Delsarte–Yudin and Cohn–Woo three-point bounds for 56 particles on the sphere S⁴ with the Gaussian core exp(−2r²)

N = 56 classical particles lie on the unit sphere in ℝ⁵, and r is the chord between two. The energy E sums exp(−2r²) over all 1540 pairs, and E₀ is its minimum.

Bounds are rounded outwards (lower ones down, upper ones up). The percentages that pairs and triples leave or close come from the printed bounds.

With t = x·y = 1 − r²/2, a pair has f(t) = exp(4t − 4). The zonal polynomials of S⁴ are P₁ = t, P₂ = (5t² − 1)/4, P₃ = (7t³ − 3t)/4, P₄ = (21t⁴ − 14t² + 1)/8, P₅ = (33t⁵ − 30t³ + 5t)/8, P₆ = (429t⁶ − 495t⁴ + 135t² − 5)/64, … By the addition theorem, each structure factor S_k = 1 + (1/28) Σ_pairs P_k(t) is a sum of squares. For h = Σ c_k P_k,
E = 1568 c₀ − 28 h(1) + Σ_pairs (f − h) + 28 Σ_(k≥1) c_k S_k,
so E₀ ≥ 1568 c₀ − 28 h(1) if h ≤ f and c₁, c₂, … ≥ 0.

Where should h touch f? The uniform moments are ⟨t^j⟩ = 0, 1/5, 0, 3/35, 0, 1/21, 0, … If S₁ to S_m vanished, a particle's 55 partners would have Σ t^j = 56⟨t^j⟩ − 1 = −1, 51/5, −1, 19/5, −1, 5/3, −1, … up to j = m. Rule m, the Gauss or Radau quadrature for these sums, puts w partners at each root t of a polynomial. As f's derivatives are nonnegative, its Hermite interpolant there is an h ≤ f. Each has c_k ≥ 0, and proves E₀ ≥ 28 Σ w f. The last column is the rule's own 1 + Σ w P_(m+1)(t), which no real configuration can make negative. All entries are calculated from the unrounded t and w.
m | polynomial | t (w) | f(t) | lower bound | S_(m+1)
1 | 55t + 1 | −0.018 (55) | 0.01703 | 26.2 | −13
2 | (t + 1)(135t − 23) | −1 (8.86), 0.170 (46.14) | 0.0003355, 0.03621 | 46.8 | −13
3 | 125t² + 10t − 23 | −0.471 (26.11), 0.391 (28.89) | 0.002786, 0.08744 | 72.7 | −4.8
4 | (t + 1)(161t² − 26t − 23) | −1 (2.46), −0.306 (29.87), 0.467 (22.67) | 0.0003355, 0.005391, 0.1187 | 79.88 | −4.3
5 | 126t³ + 35t² − 44t − 5 | −0.697 (10.38), −0.108 (27.22), 0.527 (17.4) | 0.001127, 0.01189, 0.1509 | 82.931 | −0.68
6 | (t + 1)(39t³ + 7t² − 13t − 1) | −1 (0.48), −0.639 (11.76), −0.075 (26.02), 0.534 (16.74) | 0.0003355, 0.001424, 0.01356, 0.1552 | 83.107 | 2.4
At m = 7, 9t⁴ + 30t³ + 4t² − 10t − 1 has a root outside (−1, 1). Rule 6 has S₈ = 4.2, S₉ = −1.4, S₁₀ = −0.027, S₁₁ = 1.2, S₁₂ = 1.5. Imposing S_k ≥ 0 up to k = 22 gives 83.143.

For an explicit h of degree 5, round the nodes to −0.7, −0.7, −0.1, −0.1, 0.5, 0.5 (doubled where h is tangent). Calculated unrounded and shown to 6 decimals, f's divided differences are
order 0: 0.001114, 0.001114, 0.012277, 0.012277, 0.135335, 0.135335
order 1: 0.004455, 0.018606, 0.049109, 0.205097, 0.541341
order 2: 0.023585, 0.050839, 0.259979, 0.560408
order 3: 0.045424, 0.174283, 0.500715
order 4: 0.107383, 0.272027
order 5: 0.137203
h = 0.001114 + 0.004455(t + 0.7) + 0.023585(t + 0.7)² + 0.045424(t + 0.7)²(t + 0.1) + 0.107383(t + 0.7)²(t + 0.1)² + 0.137203(t + 0.7)²(t + 0.1)²(t − 0.5)
= 0.018205 + 0.071107t + 0.137336t² + 0.214492t³ + 0.258306t⁴ + 0.137203t⁵
= 0.067812 + 0.195699 P₁ + 0.247632 P₂ + 0.193841 P₃ + 0.098402 P₄ + 0.033261 P₅.
Here f − h = (t + 0.7)²(t + 0.1)²(t − 0.5)² f⁽⁶⁾(ξ)/720 ≥ 0, h(1) = 0.83665 and E₀ ≥ 82.90.

Could real particles follow rule 6? Call its shells A, B, C, D. The polynomials ℓ_a = Σ ℓ_ak P_k that are 1 on shell a and 0 on the others are −0.02 − 0.1857 P₁ − 0.28 P₂ − 1.1143 P₃, 0.2848 − 0.296 P₁ + 1.8118 P₂ + 2.3926 P₃, 0.3788 − 0.6038 P₁ − 2.782 P₂ − 1.7994 P₃, 0.3563 + 1.0854 P₁ + 1.2502 P₂ + 0.5211 P₃. Sums of their products would be uniform averages, so a pair in shell c, at t, would carry 56 Σ ℓ_ak ℓ_bk P_k(t)/n_k − ℓ_a(1)δ_bc − ℓ_b(1)δ_ac triangles with the other sides a and b, where n_k = 1, 5, 14, 30 counts harmonics. The table uses the unrounded t and ℓ, and takes each triangle on one of its sides.
ab on c | Gram determinant | count
AA on A | −4 | 0.832
AB on A | −2.685 | −2.181
AC on A | −1.156 | 2.499
AD on A | −0.217 | −1.671
BB on A | −1.631 | 6.007
BC on A | −0.509 | −8.084
BD on A | −0.011 | 16.015
CC on A | −0.023 | 28.87
CD on A | −0.211 | 2.737
DD on A | −1.142 | −0.341
BB on B | −0.744 | −0.811
BC on B | 0.117 | 4.148
BD on B | 0.335 | 7.176
CC on B | 0.574 | 13.612
CD on B | 0.352 | 8.592
DD on B | −0.343 | 0.319
CC on C | 0.982 | 10.158
CD on C | 0.709 | 8.181
DD on C | 0.381 | 4.627
DD on D | 0.449 | 8.333
The count is negative for AB on A, AD on A, BC on A, DD on A and BB on B. The count is positive, although a negative determinant forbids the triangle, for AA on A, AC on A, BB on A, BD on A, CC on A, CD on A and DD on B.

For three distinct particles x, y, z let u = x·y, v = x·z, p = y·z − uv and q = (1 − u²)(1 − v²). The zonal polynomials of the azimuths about x become Q₀ = 1, Q₁ = p, Q₂ = (4p² − q)/3, Q₃ = 2p³ − pq, Q₄ = (16p⁴ − 12p²q + q²)/5, Q₅ = (16p⁵ − 16p³q + 3pq²)/3, … Averaged over triples, M_k[i, j] = 54⟨u^i v^j Q_k⟩ + ⟨u^(i+j) (1 − u²)^k⟩ is positive semidefinite, by the same addition theorem, and the Gram determinant requires q ≥ p². A semidefinite program adds this up to total degree D, and interval arithmetic verifies its bound.
D | moments | nearest shells t (w) with w > 0.06, uncertified | lower bound | seconds
12 | 101 | …, −0.76 (3.7), −0.65 (5.3), −0.34 (8.1), −0.03 (21.4), 0.54 (16.3) | 83.145 | 1.0
14 | 146 | …, −0.66 (8.1), −0.28 (9.8), −0.02 (18.9), 0.39 (0.5), 0.54 (15.9) | 83.157 | 3.6
16 | 203 | …, −0.37 (6.6), −0.13 (12.2), 0.04 (11.6), 0.51 (4), 0.55 (12.1) | 83.170 | 12
At D = 14 and 16 the partners aren't all resolved into sharp shells. Each t is a group's mean, and the rms spread about the means is 0.03 and 0.03.

The best of 1000 numerical descents has, numerically, 28 kinds of site, with t from −0.906 to 0.645. Its verified energy gives 83.170 ≤ E₀ ≤ 83.362. Random positions average 108.34, so the correlation energy (the amount that the upper bound saves) is 24.98. Pairs alone leave 0.88% of the correlation energy. Triples close 0.9% of that at D = 12, 6.4% at D = 14 and 12.3% at D = 16, leaving 0.77%.

At D = 16 the gain over pairs (uncertified) falls to 94% without q ≥ p², 95% without M₀, 38% without M₁, 72% without M₂, 48% without M₃ and 92% without M₄. It stays above 95% without M₅. These tests don't cover the other constraints. S₁ to S₁₀ are 0, 0, 0, 0, 0, 0.0042, 3.1, 2.2, 0.27, 0.20 in the relaxed optimum (where 0 means under 10⁻⁴) and 8.0×10⁻⁷, 1.1×10⁻⁵, 0.0010, 0.0014, 0.032, 0.28, 3.0, 1.7, 0.31, 0.81 in the trial. On the trial, the certificate's slack comes from penalized triangles (43%), M₂ (15%), M₃ (13%), M₄ (13%), M₅ (6%) and smaller terms (10%).